Ground-space overlaps and the gap of a 5-state chain with a matrix-product ground state

On an infinite chain with the states |0⟩, |1⟩, |2⟩, |3⟩, |4⟩, Ω has amplitudes ⋯A(s₁)A(s₂)⋯, where
A(0) = [[0,0,1], [2,0,0], [0,1,0]]
A(1) = [[0,0,0], [0,2,0], [0,0,0]]
A(2) = [[0,0,0], [0,2,0], [0,0,2]]
A(3) = [[0,0,0], [0,0,1], [1,0,0]]
A(4) = [[0,1,0], [0,0,−1], [0,0,0]]
In H = Σhᵢ, each h projects 2 adjacent sites on the kernel of their density matrix in Ω. Bound the bulk gap Δ.

All bounds are rounded outwards (lower ones down, upper ones up). Percentages come from the printed bounds.

The entries of A(s₁)A(s₂) give the 2-site states that occur in Ω:
(1,1): |03⟩ + 2|40⟩
(1,2): |00⟩ + 2|41⟩ + 2|42⟩
(1,3): 2|02⟩ + |43⟩ − |44⟩
(2,1): 4|10⟩ + 4|20⟩ + |33⟩ − |43⟩
(2,2): 2|04⟩ + 4|11⟩ + 4|12⟩ + 4|21⟩ + 4|22⟩ + |30⟩ − |40⟩
(2,3): 2|00⟩ + 2|13⟩ − 2|14⟩ + 2|23⟩ − 2|24⟩ + 2|32⟩ − 2|42⟩
(3,1): 2|00⟩ + 2|23⟩
(3,2): 2|01⟩ + 2|02⟩ + 2|20⟩ + |34⟩
(3,3): |03⟩ − |04⟩ + 4|22⟩ + |30⟩
They span 9 of 25 dimensions. Products of length 2 span all 3×3 matrices and 3 sites have exactly 9 zero-energy states. So on any longer stretch those differ only by their end indices, and Ω is the infinite chain's only one.

Lower bounds. Let εₘ be the least nonzero level of m consecutive terms with open ends. Terms more than 1 apart commute, so their products are ≥ 0, and ‖h‖ ≤ 1. Squaring the block and adding its translates, as Knabe did, then gives Δ ≥ (mεₘ − 1)/(m − 1), which no length below makes positive. A semidefinite program also finds a γ for which H² − γH splits into positive m-term pieces and positive distant products, so Δ ≥ γ.
m | largest matrix | εₘ ≥ | unknowns in the program | γ | seconds
2 | 42 | 0.0791 | 46 | fails (≈ −0.53) | 0.07
3 | 209 | 0.0731 | 2301 | 0.0165 | 8

The transfer map E(X) = ΣA(s)XA(s)ᵀ is [[0,1,1], [4,8,2], [1,1,4]] on X₁₁,X₂₂,X₃₃ and [[0,−1,2], [2,4,1], [0,1,0]] on X₁₂,X₂₃,X₃₁ (likewise transposed). From (x − 4)²(x − 9)(x² + 1)²(x² − 3x − 2) = 0 its top eigenvalue is λ = 9, with left eigenvector L = diag(1, 2, 1) and right R = diag(3, 22, 5). The next in modulus is 4, so the correlation length is 1.23.

Inner products of n-site ground states are entries of Eⁿ, here block by block:
E²: [[5,9,6], [34,70,28], [8,13,19]]; [[−2,−2,−1], [8,15,8], [2,4,1]]
E³: [[42,83,47], [308,622,286], [71,131,110]]; [[−4,−7,−6], [30,60,31], [8,15,8]]
They fix δ = ‖G_XY G_YZ − G_XYZ‖, where G projects on the zero-energy states of adjacent stretches X, Y, Z. Following Fannes, Nachtergaele and Werner, cover the chain by blocks XY of m terms, s = |X| = |Z| sites apart. Each is at least εₘ(1 − G), and those projectors add up to an operator with gap at least 1 − 2δ. Averaging over the s placements gives Δ ≥ (s/m)εₘ(1 − 2δ):
2+1+2 sites: δ ≤ 0.838, no bound
2+2+2 sites: δ ≤ 0.387, Δ ≥ (2/3)·0.0731·0.226 ≥ 0.0110
Nachtergaele's martingale method instead sorts an excitation by the leftmost site Z at which it leaves the ground space. If YZ has n sites and m terms, X is infinite and δ√n < 1, then Δ ≥ εₘ(1 − δ√n)²/m:
∞+2+1 sites: δ ≤ 0.364, δ√3 ≤ 0.631, Δ ≥ 0.0791·0.369²/2 ≥ 0.00538
∞+3+1 sites: δ ≤ 0.169, δ√4 ≤ 0.338, Δ ≥ 0.0731·0.662²/3 ≥ 0.0106

One site has density matrix [[51,0,0,0,0], [0,176,176,0,0], [0,176,196,0,0], [0,0,0,13,−10], [0,0,0,−10,32]]/468. A single mode Σₓe^(ikx)(Oₓ − ⟨O⟩)Ω is orthogonal to Ω, so Δ is at most its energy f/S, where f and S are the Fourier sums over all x of ⟨O₀†HOₓ⟩ and of the connected Cₓ = ⟨O₀†Oₓ⟩. Cₓ and S come from unrounded values. The 9 best distinct bounds from the |s⟩⟨t|, with k the best multiple of π/2 or π/3 for each O:
O | ⟨O⟩ | C₀, C₁, C₂ | f | k | S | Δ ≤
|0⟩⟨1| | 0 | 44/117, 0, −88/9477 | 0.1414 − 0.02111 cos k | π/3 | 0.3895 | 0.336
|0⟩⟨2| | 0 | 49/117, 22/1053, 5/1053 | 0.179 − 0.000618 cos k | 0 | 0.478 | 0.374
|0⟩⟨3| | 0 | 1/36, 5/4212, 1/2106 | 0.01835 + 0.0006506 cos k | 0 | 0.03230 | 0.589
|0⟩⟨4| | 0 | 8/117, −22/1053, 1/3159 | 0.04870 − 0.02012 cos k | π | 529/4797 | 0.625
|2⟩⟨0| | 0 | 17/156, 22/1053, 5/1053 | 0.0961 + 0.0138 cos k | 0 | 0.168 | 0.655
|2⟩⟨1| | 44/117 | 0.235, 0.0257, 0.00714 | 0.2897 − 0.08202 cos k | 0 | 0.3103 | 0.670
|2⟩⟨3| | 0 | 1/36, 10/1053, 5/1053 | 0.02094 + 0.001200 cos k | 0 | 0.06343 | 0.350
|2⟩⟨4| | 0 | 8/117, 10/1053, −16/3159 | 0.0489 + 0.00572 cos k | π/3 | 0.0878 | 0.590
|4⟩⟨1| | 0 | 44/117, 0, −88/9477 | 0.2545 − (64/7371) cos k | π/3 | 0.3939 | 0.636
Optimizing a plane wave of one tensor that replaces the A's on 1, 2, 3 sites (36, 180, 900 parameters, 8 s) gives Δ ≤ 0.0675, 0.0630, 0.0623 at k = 0.

So 0.0165 ≤ Δ ≤ 0.0623, a width of 74% of the upper bound. Overlapping blocks reach 18% of the upper bound, and the martingale method 17%.